Casimir inequalities for the spin-(2, 3/2, ½) Heisenberg triangular tube

Each cell n ∈ ℤ has spins aₙ, bₙ and cₙ of lengths 2, 3/2 and ½ (ħ = 1), and

H = Σₙ [2 (aₙ·aₙ₊₁ + bₙ·bₙ₊₁ + cₙ·cₙ₊₁) + aₙ·bₙ + bₙ·cₙ + aₙ·cₙ].

Bound the ground-state energy per cell, e, in exact rationals by adding angular momenta.

Bounds are rounded outwards (lower ones down, upper ones up). The gap and percentages come from the printed bounds, and the one after “at most” is rounded up.

Averaged over n, let x = ⟨aₙ·aₙ₊₁⟩, y = ⟨bₙ·bₙ₊₁⟩, z = ⟨cₙ·cₙ₊₁⟩, u = ⟨aₙ·bₙ⟩, v = ⟨bₙ·cₙ⟩ and w = ⟨aₙ·cₙ⟩, so that e = 2x + 2y + 2z + u + v + w. A block here is two groups of spins, with one coupling inside each and one between them. The pairs in a group of total length A add up to [A(A + 1) − Σs(s + 1)]/2, and groups of lengths A ≥ B have a scalar product in [−B(A + 1), AB]. A block's lowest level, averaged over its images under the lattice's symmetries, is a linear inequality on the means, and a linear program combines these.

Single bonds give x ≥ −6, y ≥ −15/4, z ≥ −3/4, u ≥ −9/2, v ≥ −5/4 and w ≥ −3/2, so e ≥ −12 − 15/2 − 3/2 − 9/2 − 5/4 − 3/2 = −113/4 = −28.25.

Blocks of three spins:
- a₂·(a₁ + a₃) ≥ −2×(4 + 1), so x ≥ −5 (the last optimum had −6).
- b₂·(b₁ + b₃) ≥ −3/2×(3 + 1), so y ≥ −3 (was −15/4).
- b₂·(b₁ + a₂) ≥ −3/2×(7/2 + 1), so y + u ≥ −27/4 (was −33/4).
- c₂·(c₁ + c₃) ≥ −½×(1 + 1), so z ≥ −1/2 (was −3/4).
- With a₁ + b₁ of length ½, 3/2, 5/2 or 7/2, 3 c₁·(a₁ + b₁) + a₁·b₁ is at least −9/4 − 9/2 = −27/4, −15/4 − 3 = −27/4, −21/4 − 1/2 = −23/4 or −27/4 + 3 = −15/4, so u + 3v + 3w ≥ −27/4 (was −51/4).
Then e = 2x + (4/3)y + (2/3)(y + u) + 2z + (1/3)(u + 3v + 3w) ≥ −10 − 4 − 9/2 − 1 − 9/4 = −87/4 = −21.75. An optimal point is x = −5, y = −3, z = −1/2, u = −15/4, v = 1/4, w = −5/4.

Blocks of four spins:
- b₂·(b₁ + a₂ + b₃) ≥ −3/2×(5 + 1), so 2y + u ≥ −9 (was −39/4).
Then e = 2x + (2/3)y + (2/3)(2y + u) + 2z + (1/3)(u + 3v + 3w) ≥ −10 − 2 − 6 − 1 − 9/4 = −85/4 = −21.25. An optimal point is x = −5, y = −3, z = −1/2, u = −3, v = −1/4, w = −1. Such blocks of five or six gain nothing in x, y, z, u, v and w alone.

Bring in the uncoupled p = ⟨aₙ·cₙ₊₁ + cₙ·aₙ₊₁⟩/2, q = ⟨aₙ·bₙ₊₁ + bₙ·aₙ₊₁⟩/2 and r = ⟨aₙ·aₙ₊₂⟩, which must cancel in the end:
- With a₁ + b₂ + c₂ + a₃ of length 0, 1, 2, 3, 4, 5 or 6, 3 a₂·(a₁ + b₂ + c₂ + a₃) + a₁·b₂ + a₁·c₂ + a₁·a₃ + b₂·c₂ + b₂·a₃ + c₂·a₃ is at least −33/4, −65/4, −93/4, −105/4, −113/4, −117/4 or −117/4, so 6x + 3u + v + 3w + 2p + 2q + r ≥ −117/4.
- With b₁ + c₁ of length 1 or 2, −a₂·(b₁ + c₁) + b₁·c₁ is at least −2 − 5/4 = −13/4 or −4 + 3/4 = −13/4, so v − p − q ≥ −13/4.
- a₁·a₃ ≤ 2×2, so r ≤ 4.
Then e = (1/3)(6x + 3u + v + 3w + 2p + 2q + r) + 2y + 2z + (2/3)(v − p − q) − (1/3)r ≥ −39/4 − 6 − 1 − 13/6 − 4/3 = −81/4 = −20.25. An optimal point is x = −9/2, y = −3, z = −1/2, u = −3, v = −3/4, w = −1/2, p = 1/2, q = 2, r = 4.

All two-group blocks of up to six among seven consecutive spins (ordered a₁, b₁, c₁, a₂, …), with 15 unknowns, stay at −81/4. The uncoupled p, q and r were picked with hindsight, by trying subsets of the means in this program's certificate.

From above, take products of blocks in which two groups at full length are coupled to their least total spin. The projection theorem gives the moments, and a bond between blocks has their product. Periods of 1, 2 and 3 cells were searched.
- Single spins, repeated every two cells: point a₁, b₂, c₂ up and b₁, c₁, a₂ down. Then x = −4, y = −9/4, z = −1/4, u = −3, v = 3/4 and w = −1, so e ≤ −65/4 = −16.25.
- Pairs: nothing lower was found.
- Up to four spins: nothing lower was found.

Numerically, weighted clusters of 8 spins certify e ≥ −20.958 (0.4 s for the best cluster tried), and a matrix-product state of bond dimension 32 certifies e ≤ −18.846 (4 s). The gap between the rational bounds −81/4 and −65/4 is 4.00, about 21% of |e| ≈ 18.846. By the numerical bounds, the rational lower bound's own error is at most 36% of that gap.

The matrix-product state has x = −4.586, y = −2.703, z = −0.410, u = −3.029, v = 0.410, w = −0.830, p = 0.716, q = 2.681 and r = 3.575 (uncertified). Its excess over −81/4, which includes its own error, is the sum of each inequality's slack times its multiplier:

inequality | slack | multiplier | product
6x + 3u + v + 3w + 2p + 2q + r ≥ −117/4 | 0.936 | 1/3 | 0.312
y ≥ −3 | 0.297 | 2 | 0.594
z ≥ −1/2 | 0.090 | 2 | 0.180
v − p − q ≥ −13/4 | 0.263 | 2/3 | 0.175
r ≤ 4 | 0.425 | 1/3 | 0.142

These products, from the rounded means, add up to 1.403.

With coupling J on the u, v and w bonds, e = 2x + 2y + 2z + Ju + Jv + Jw. Keep to coupled pairs. Other blocks then matter too:
- a₂·(a₁ + b₂ + a₃) ≥ −2×(11/2 + 1), so 2x + u ≥ −13.
- With b₁ + c₁ of length 1 or 2, 2 a₁·(b₁ + c₁) + 3 b₁·c₁ is at least −6 − 15/4 = −39/4 or −12 + 9/4 = −39/4, so 2u + 3v + 2w ≥ −39/4.
- c₂·(c₁ + a₂ + c₃) ≥ −½×(3 + 1), so 2z + w ≥ −2.
- a₂·(a₁ + b₂ + c₂ + a₃) ≥ −2×(6 + 1), so 2x + u + w ≥ −14.

J | optimal x, y, z, u, v, w | e ≥
0 to 3 | −5, −3, −1/2, −3, −3/4, −1/2 | −17 − (17/4)J
3 to 6 | −9/2, −5/2, −1/2, −4, 1/12, −1 | −15 − (59/12)J
6 to 8 | −4, −9/4, −1/4, −9/2, 3/4, −3/2 | −13 − (21/4)J